Free energy of the spin-½ Ising ferromagnet in a tilted field on the dice lattice at T = 3

The infinite dice lattice has sites A, B and C in each cell (x,y). The bonds are A–B, A–B(−1,0), A–B(0,−1), B–C, B–C(−1,0), B–C(0,−1) and their translates, where a bare letter means cell 0. Each site has Pauli matrices X, Y, Z, and H is the sum of −ZᵢZⱼ over bonds and −Xᵢ − 2 Zᵢ over sites. Bound f = −T ln tr e^(−H/T) per site.

Bounds are rounded outwards (lower ones down, upper ones up). Gaps and their scale Δ come from the printed numbers, and Δ is rounded up.

Cover the lattice with copies of a tile of N sites. The product of their Gibbs states gives Nf ≤ −T ln tr e^(−H_tile/T) + ⟨cut bonds⟩ (Gibbs–Bogoliubov). For a lower bound, put bonds related by H's symmetries in one class, and divide each coupling in the tile by the share of its class that the tiles keep. H is then the mean of that tiling's symmetric images, and as f is concave in H, Nf is at least the scaled tile's free energy.

The tile 1 = A, 2 = B, 3 = C has these levels.
−8.452, −2.268, −√5, −0.648, 2.139, √5, 3.656, 5.573
With them unrounded, the trace is e^(2.817) + e^(0.76) + e^(0.75) + e^(0.22) + e^(−0.71) + … ≈ 23.62685, and the cut bonds add −2.099449, so f ≤ −3.8622. Scaling 1–2, 2–3 by 3 makes the trace e^(4.087) + e^(0.78) + e^(0.75) + e^(0.22) + e^(−0.68) + … ≈ 66.365, so f ≥ −4.1952.

These are the bounds from the most compact tiles found, with times that leave out that search.
N | bonds kept | f ≥ | f ≤ | time
3 | 2 of 6 | −4.1952 | −3.8622 | 0.02 s
6 | 6 of 12 | −4.1904 | −3.9982 | 0.01 s
9 | 11 of 18 | −4.1868 | −4.0676 | 0.3 s

Now order the sites by y, then x, then letter. Give each a shield, a few earlier sites, and let h be its bonds to earlier sites plus its field. By strong subadditivity, f is at least the mean over sites of ⟨h⟩ − T[S(site and shield) − S(shield)]. Each term alone is at least −T ln λmax(R), where R is e^(−h/T) traced over the site.
A has the earlier neighbours B(−1,0), B(0,−1), and R has eigenvalues 2.112, 2.582 (×2), 4.206. Its shield then grows by C(−1,0), C(0,−1).
B has the earlier neighbours A, C(−1,0), C(0,−1), and R has eigenvalues 2.226 (×4), 3.218 (×3), 5.655. Its shield then grows by B(1,−1).
C has the earlier neighbour B, and R has eigenvalues 2.226, 3.218. Its shield then grows by C(1,−1), B(2,−1), B(1,−1).
So −ln(4.206 × 5.655 × 3.218) gives f ≥ −4.34. The Markov entropy decomposition instead minimizes that mean over density matrices that agree wherever their images under H's symmetries overlap, with shields grown to k sites. Its gap to the best tiling's f ≤ −4.0676 is given relative to Δ = 2.09, the most that the best lower bound lets f lie below −T ln 2.
k | unknown averages | f ≥ | gap/Δ | time
1 | 89 | −4.1700 | 4.9% | 0.2 s
2 | 108 | −4.1660 | 4.7% | 0.1 s
3 | 269 | −4.1641 | 4.6% | 0.3 s
4 | 947 | −4.1631 | 4.6% | 5 s

These are some uncertified averages in the density matrices that attain those bounds, with a dash where none of them holds the sites.
average | k = 1 | k = 2 | k = 4
⟨ZZ⟩ on A, B | 0.884 | 0.887 | 0.890
⟨X⟩ on A | 0.186 | 0.186 | 0.186
⟨Z⟩ on A | 0.901 | 0.906 | 0.911
⟨X⟩ on B | 0.133 | 0.133 | 0.133
⟨Z⟩ on B | 0.959 | 0.966 | 0.973
⟨ZZ⟩ on B(−1,0), B(0,−1) | 0.981 | 0.981 | 0.947
⟨ZZ⟩ on A, C(−1,0) | 0.964 | 0.898 | 0.830
⟨ZZ⟩ on C(−1,0), C(0,−1) | 0.964 | 0.832 | 0.830
⟨ZZ⟩ on B, C(1,−1) | – | 0.923 | 0.886

For comparison, the high-temperature series −T ln 2 − (7/2)T⁻¹ − 8T⁻² − (313/12)T⁻³ is no bound. It is set beside the bounds on f here.
T | k = 2 ≥ | tiles ≤ | series
12 | −8.725 | −8.646 | −8.680
6 | −5.132 | −4.993 | −5.085
3 | −4.166 | −4.067 | −5.101
3/2 | −4.089 | −4.063 | −14.657
3/4 | −4.088 | −4.072 | −81.236